Two-electron density-matrix bounds for AlP⁻, (9e, 8o)

The bond length is set to 2.12 Å. H is the Coulomb Hamiltonian of 9 electrons in the 8 natural orbitals of a ²A₁ CASSCF/cc-pVDZ solution, with 10 inner orbitals (6 a₁, 2 b₁, 2 b₂) kept full. This finite model is defined by its integrals in double precision, and its lower bounds say nothing about the continuum.

Orbitals (C2v labels; main atomic weights):
1 (a₁): mainly s (σ); P 3s 74%, Al 3s 11%
2 (a₁): σ; Al 3s 48%, P 3p 41%
3 (b₁), 4 (b₂): π; P 3p 67%, Al 3p 32%
5 (a₁): σ; Al 3p 44%, P 3p 32%
6 (b₁), 7 (b₂): π*; Al 3p 65%, P 3p 33%
8 (a₁): σ*; Al 3p 40%, P 3p 25%, Al 3s 17%

The determinant Φ with occupations |22221000⟩ and unpaired spins up lies at −582.6089 hartree. E is H's lowest doublet eigenvalue, in millihartree (mEh) from there, and −E will be called the correlation energy. How closely does each positivity condition bound E, and what does it forbid?

Energy bounds are rounded outwards (lower ones down, upper ones up). The gaps and percentages that follow come from the printed numbers, and are rounded down where marked ≥.

⟨H⟩ is linear in the one- and two-electron density matrices (the moments), so its minimum under conditions that every state obeys is a lower bound, here certified in interval arithmetic. The minimizing moments are called the optimum. With annihilators a, occupations n = a†a and their total N, ⟨B†B⟩ ≥ 0 for any linear combination B of monomials aa (D), a†a† (Q) or a†a (G). For aaa (T1) or a†aa (T2), the three-electron terms cancel in ⟨B†B + BB†⟩ ≥ 0. With S_z = S = 1/2, the sum rules are ⟨X(N↑ − 5)⟩ = ⟨X(N↓ − 4)⟩ = ⟨XS₊⟩ = 0 for X = 1 or a†a. They fix 10 ↑↑, 20 ↑↓ and 6 ↓↓ electron pairs, and 3, 12 and 6 hole pairs. The 876 distinct moments fill blocks of these sizes.
operators | A₁ | A₂ | B₁ | B₂
D, Q, ΔS_z = 0 | 24 | 8 | 16 | 16
D, Q, ΔS_z = ±1 | 8 | 4 | 8 | 8
G, ΔS_z = 0 | 48 | 16 | 32 | 32
G, ΔS_z = ±1 | 24 | 8 | 16 | 16
T1, ΔS_z = ±1/2 | 64 | 48 | 56 | 56
T1, ΔS_z = ±3/2 | 12 | 16 | 14 | 14
T2, ΔS_z = ±1/2 | 224 | 144 | 184 | 184
T2, ΔS_z = ±3/2 | 64 | 48 | 56 | 56

H couples Φ by V = 108 mEh to a function with occupations |22111110⟩ that lies Δ = 512 above it, so those two alone reach about Δ/2 − √(V² + Δ²/4) = −22. Full CI (616 ²A₁ functions) gives a state Ψ with the leading weights |22221000⟩ 0.885, |22111110⟩ 0.018, |22021200⟩ 0.016, |22201020⟩ 0.016, |21122100⟩ 0.013, |21212010⟩ 0.013 and occupations 1.992, 1.937, 1.920, 1.920, 1.025, 0.087, 0.087, 0.031. Another doublet lies only about 27 mEh higher, so an optimum may resemble a mixture of states more than Ψ. Ψ proves E ≤ −83.188 and is numerically exact, so a lower bound's gap to that is its own slack. Among cheaper upper bounds, CISD (79 functions) gives −73.9, CISDT (258 functions) gives −78.0 and CISDTQ (478 functions) gives −82.67, with excitations counted by orbital occupations.

In the ladder, Pauli caps each spin orbital at one electron. An eigenvalue is the least value of a condition's mean square over B with coefficients of norm 1, and the last column has those below −10⁻⁵ of the next two conditions, at each optimum.
conditions | E ≥ | gap | gap over −E | seconds | eigenvalues
D | −3721 | 3637.812 | 4373% | 0.6 | Q −3.3, G −15
D+Pauli | −2476 | 2392.812 | 2876% | 0.6 | Q −0.99, G −5.4
DQ | −580 | 496.812 | 597% | 0.5 | G −1.9, T1 −0.42
DG | −119.0 | 35.812 | 43% | 0.7 | Q −0.10, T1 −0.096
DQG | −98.35 | 15.162 | 18% | 0.8 | T1 −0.021, T2 −0.028
DQG+T1 | −90.93 | 7.742 | 9.3% | 1.9 | T2 −0.0067
DQG+T2 | −84.005 | 0.817 | 0.98% | 9.4 | –
DQG+T1+T2 | −84.005 | 0.817 | 0.98% | 9.6 | –

D alone lets orbital 1 [mainly s (σ)] hold 3.80 electrons, and Pauli closes 34% of the D gap.

The D+Pauli optimum violates Q, for example on orbitals 1 [mainly s (σ)] and 2 [σ]. Take B₁ = a†₁↑a†₁↓ and B₂ = a†₂↑a†₂↓.
rounded mean of | Ψ | D+Pauli
B₁†B₁ = (1−n₁↑)(1−n₁↓) = 1 − n₁↑ − n₁↓ + n₁↑n₁↓ | 0.001 | 0.221
B₂†B₂ = (1−n₂↑)(1−n₂↓) = 1 − n₂↑ − n₂↓ + n₂↑n₂↓ | 0.009 | 0.064
B₁†B₂ = a₁↓a₁↑a†₂↑a†₂↓ = a†₂↑a†₂↓a₁↓a₁↑ | 0.003 | −1.058
In the last column the cross term's size exceeds the Cauchy–Schwarz limit √(0.221×0.064) = 0.119. For B = B₁ + B₂, ⟨B†B⟩ = 0.221 + 0.064 − 2×1.058 = −1.831, against 0.016 in Ψ. In all, Q closes 79% of the D+Pauli gap. Imposing this 2×2 block alone gives E ≥ −2433, or 2.3% of the gain from Q. All of Q on these 2 orbitals gives E ≥ −2410, or 3.5% of that gain.

The DQ optimum violates G, for example on orbitals 3 [π] and 6 [π*]. Take B₁ = a†₆↓a₃↓ and B₂ = a†₃↑a₆↑.
rounded mean of | Ψ | DQ
B₁†B₁ = n₃↓(1−n₆↓) = n₃↓ − n₃↓n₆↓ | 0.955 | 0.169
B₂†B₂ = (1−n₃↑)n₆↑ = n₆↑ − n₃↑n₆↑ | 0.039 | 0.091
B₁†B₂ = a†₃↓a₆↓a†₃↑a₆↑ = a†₃↑a†₃↓a₆↓a₆↑ | −0.130 | −0.510
In the last column the cross term's size exceeds the Cauchy–Schwarz limit √(0.169×0.091) = 0.124. For B = B₁ + B₂, ⟨B†B⟩ = 0.169 + 0.091 − 2×0.510 = −0.760, against 0.734 in Ψ. In all, G closes 97% of the DQ gap. Imposing this 2×2 block alone gives E ≥ −577, or 0.6% of the gain from G. All of G on these 2 orbitals gives E ≥ −574, or 1.2% of that gain.

The DG optimum violates Q, for example on orbitals 3, 4 [π]. For B = a†₃↓a†₄↓, B†B = (1−n₃↓)(1−n₄↓) = 1 − n₃↓ − n₄↓ + n₃↓n₄↓ has the mean 0.005 in Ψ, but −0.024 in that optimum. In all, Q closes 58% of the DG gap. Imposing this inequality alone gives E ≥ −118.8, or 1.0% of the gain from Q. All of Q on these 2 orbitals gives E ≥ −118.4, or 2.9% of that gain.

The DQG optimum violates T1, for example on orbitals 3, 4 [π] and 6, 7 [π*]. Take B₁ = a₆↑a₄↓a₄↑ and B₂ = a₇↓a₄↑a₃↑ (braces are anticommutators).
rounded mean of | Ψ | DQG
{B₁†, B₁} = n₄↑n₄↓n₆↑ + (1−n₄↑)(1−n₄↓)(1−n₆↑) = 1 − n₄↑ − n₄↓ − n₆↑ + n₄↑n₄↓ + n₄↑n₆↑ + n₄↓n₆↑ | 0.052 | 0.060
{B₂†, B₂} = n₃↑n₄↑n₇↓ + (1−n₃↑)(1−n₄↑)(1−n₇↓) | 0.014 | −0.001
{B₁†, B₂} = −[n₄↑ + (1−n₄↑)]a†₄↓a†₆↑a₇↓a₃↑ = −a†₄↓a†₆↑a₇↓a₃↑ | −0.017 | −0.021
The last column's −0.001 for B₂ is already impossible, and the cross term makes it worse. For B = B₁ + 2B₂, ⟨B†B + BB†⟩ = 0.060 − 4×0.001 − 4×0.021 = −0.028, against 0.040 in Ψ. In all, T1 closes 49% of the DQG gap. Imposing this 2×2 block alone gives E ≥ −98.26, or 1.2% of the gain from T1. All of T1 on these 4 orbitals gives E ≥ −97.72, or 8.5% of that gain.

The DQG optimum violates T2, for example on orbitals 4 [π] and 6, 7 [π*]. For B = a†₆↑a₇↓a₄↓, {B†, B} = n₄↓(1−n₆↑)n₇↓ + (1−n₄↓)n₆↑(1−n₇↓) = n₆↑ − n₄↓n₆↑ + n₄↓n₇↓ − n₆↑n₇↓ has the mean 0.005 in Ψ, but −0.009 in that optimum. In all, T2 closes 95% of the DQG gap. Imposing this inequality alone gives E ≥ −98.33, or 0.1% of the gain from T2. All of T2 on these 3 orbitals gives E ≥ −98.03, or 2.2% of that gain.

The DQG+T1 optimum violates T2, for example on orbitals 3, 4 [π] and 6, 7 [π*]. Take B₁ = a†₄↓a₇↑a₃↑ and B₂ = a†₇↓a₇↑a₆↑.
rounded mean of | Ψ | DQG+T1
{B₁†, B₁} = n₃↑(1−n₄↓)n₇↑ + (1−n₃↑)n₄↓(1−n₇↑) = n₄↓ − n₃↑n₄↓ + n₃↑n₇↑ − n₄↓n₇↑ | 0.0485 | 0.0580
{B₂†, B₂} = n₆↑n₇↑(1−n₇↓) + (1−n₆↑)(1−n₇↑)n₇↓ | 0.0104 | 0.0065
{B₁†, B₂} = [n₇↑ + (1−n₇↑)]a†₃↑a†₇↓a₆↑a₄↓ = a†₃↑a†₇↓a₆↑a₄↓ | 0.0174 | 0.0213
In the last column the cross term's size exceeds the Cauchy–Schwarz limit √(0.0580×0.0065) = 0.0194. For B = B₁ − 3B₂, ⟨B†B + BB†⟩ = 0.0580 + 9×0.0065 − 6×0.0213 = −0.0113, against 0.0377 in Ψ. In all, T2 closes 89% of the DQG+T1 gap. Imposing this 2×2 block alone gains next to nothing. All of T2 on these 4 orbitals gives E ≥ −90.64, or 4.2% of the gain from T2.

The optima's moments, here and above, are uncertified. In this selection, n with no arrow counts both spins, and S is an orbital's spin.
rounded mean of | Ψ | DQG+T1+T2 | DQG+T1 | DQG | DQ
n₁ | 1.992 | 1.992 | 1.988 | 1.984 | 1.670
n₂ | 1.937 | 1.936 | 1.931 | 1.922 | 1.354
n₃, n₄ | 1.920 | 1.916 | 1.886 | 1.860 | 1.368
n₅ | 1.025 | 1.027 | 1.066 | 1.116 | 1.231
n₆, n₇ | 0.087 | 0.091 | 0.103 | 0.108 | 0.727
n₈ | 0.031 | 0.032 | 0.037 | 0.043 | 0.555
a†₆↑a†₆↓a₃↓a₃↑ | −0.130 | −0.131 | −0.137 | −0.137 | −0.510
a†₆↑a†₆↓a₂↓a₂↑ | −0.054 | −0.055 | −0.066 | −0.086 | −0.159
a†₈↑a†₈↓a₂↓a₂↑ | −0.040 | −0.041 | −0.051 | −0.056 | −0.099
S₃·S₆ | −0.020 | −0.019 | −0.020 | −0.018 | 0.248
S₃·S₄ | −0.009 | −0.010 | −0.013 | −0.020 | −0.011

So −84.005 ≤ E ≤ −83.188. CISD provably holds at least 73.9/98.35 ≥ 75.1% of the correlation energy by DQG, and 73.9/84.005 ≥ 87.9% by DQG+T1+T2.